CH₃ torsion in bromo(methyl)silane: the A–E splitting

The CH₃ group of bromo(methyl)silane (SMILES C[SiH2]Br) turns about its C–Si bond. In cm⁻¹, on 2π-periodic functions,

H = −5.5 d²/dφ² + V, V = 623(1 − cos 3φ)/2 + 5(1 − cos 6φ)/2.

V was fitted to MP2/def2-TZVPP energies along a relaxed scan, and F = 5.5 comes from the reduced moment of inertia; the rounded numbers define H.

H mixes the waves exp(imφ) only within a class of m modulo 3. Let E_A and E_E be the lowest levels for m ≡ 0 and m ≡ 1, and bound δ = E_E − E_A. All claims are about this model, not about experiment.

Bounds, including derived ones, are rounded outwards (lower ones down, upper ones up). Widths, ratios and the difference of two Ritz values come from the printed numbers.

With c = cos 3φ, V = 316.5 − 311.5c − 5c² ≥ 0. The positive function exp(bc) has local energy Hψ/ψ = V + 49.5(bc − b²(1 − c²)). At b = 1.67 that is 178.4495 − 228.835c + 133.0505c², least at c = 0.860, so by Barta's inequality both levels are at least 80.05.

In plane waves the diagonal is 5.5m² + 314, and m is coupled to m ± 3 by −155.75 and to m ± 6 by −1.25. For E_E keep the 5 waves m = −5, −2, 1, 4, 7, whose diagonal entries are 451.5, 336, 319.5, 402, 583.5. The lowest eigenvector of this block is about (0.250, 0.577, 0.659, 0.393, 0.126), and gives E_E ≤ 89.52.

Since V ≥ 0 and E_E ≤ 89.6, on the omitted waves H − E_E is at least the diagonal matrix 5.5m² − 89.6, which is 262.4 at m = −8, 460.4 at m = 10, 575.9 at m = −11 and 839.9 at m = 13, and larger beyond. Eliminating them (a Schur complement) therefore takes at most Σₘ H_am H_mb/(5.5m² − 89.6) from the block, as a matrix in a and b. The corners lose 155.75²/262.4 + 1.25²/575.9 = 92.450 at m = −5 and 155.75²/460.4 + 1.25²/839.9 = 52.691 at m = 7; the off-diagonal entries beside them lose 0.742 and 0.423, and the diagonal loses 0.00595 at m = −2 and 0.00339 at m = 4. With 80.61 subtracted from its diagonal, the lowered block has the positive pivots 278.4, 167.4, 92.69, 55.73, 0.57. So E_E ≥ 80.61.

Keeping more waves of least |m| in each class gives:

waves | E_A | E_E | δ | width/final δ | time
1 | ≤ 314.0 | ≤ 319.5 | no bound | – | 1 ms
3 | [−68, 117] | [−1079, 121] | [−1196, 189] | 1400000 | 10 ms
5 | [83.04, 88.52] | [80.61, 89.52] | [−8, 7] | 15000 | 10 ms
7 | [85.66, 85.84] | [85.61, 85.92] | [−0.23, 0.26] | 500 | 30 ms
9 | [85.7163, 85.7191] | [85.7164, 85.7226] | [−0.0027, 0.0063] | 9.2 | 40 ms
11 | [85.716897, 85.716923] | [85.717866, 85.717932] | [0.000943, 0.001035] | 0.094 | 60 ms
13 | [85.71690151, 85.71690166] | [85.71787713, 85.71787755] | [0.00097547, 0.00097604] | 0.00058 | 90 ms
15 | [85.7169015346, 85.7169015351] | [85.7178771838, 85.7178771855] | [0.0009756487, 0.0009756509] | 2.3×10⁻⁶ | 100 ms

With 1 wave the omitted floor, 49.5 at |m| = 3, is not above the rounded upper bound 314, so E_A has no Schur bound. Barta's bound misses E_A by 5.7, or 5800 times δ, and the Schur bound overtakes it with 5 waves. The two levels' brackets separate with 11 waves. The difference of two Ritz values is no bound: with 9 waves it is 0.0035. For bromo(methyl)silane the splitting is 29.249 to 29.250 MHz, 0.000177 of the free rotor's value 5.5 cm⁻¹.

Changing one thing at a time:

change | waves | E_A | δ | lower end/0.0009756487
CD₃ (F = 2.87) | 19 | [62.635, 62.636] | [3.521×10⁻⁶, 3.522×10⁻⁶] | 0.00361
CT₃ (F = 1.99) | 21 | [52.411, 52.412] | [6.131×10⁻⁸, 6.133×10⁻⁸] | 6.28×10⁻⁵
cos 6φ term dropped | 15 | [84.587, 84.588] | [0.00101816, 0.00101817] | 1.04
coefficient 623 lowered to 530 | 13 | [78.957, 78.958] | [0.002582, 0.002583] | 2.65
coefficient 623 raised to 720 | 15 | [92.253, 92.254] | [0.0003773, 0.0003774] | 0.387

Without the term in cos 6φ H is Mathieu's operator with q = 623/49.5 ≈ 12.5859. The deep-well formula 297·√(2/π)·q^(3/4)·exp(−4√q) gives 0.001088, which is 1.07 times the certified 0.00101816.

Gaps and ratios use the printed bounds unless stated. Intermediate decimals and uncertified values are each rounded from full precision. The final splitting is the row with 15 waves.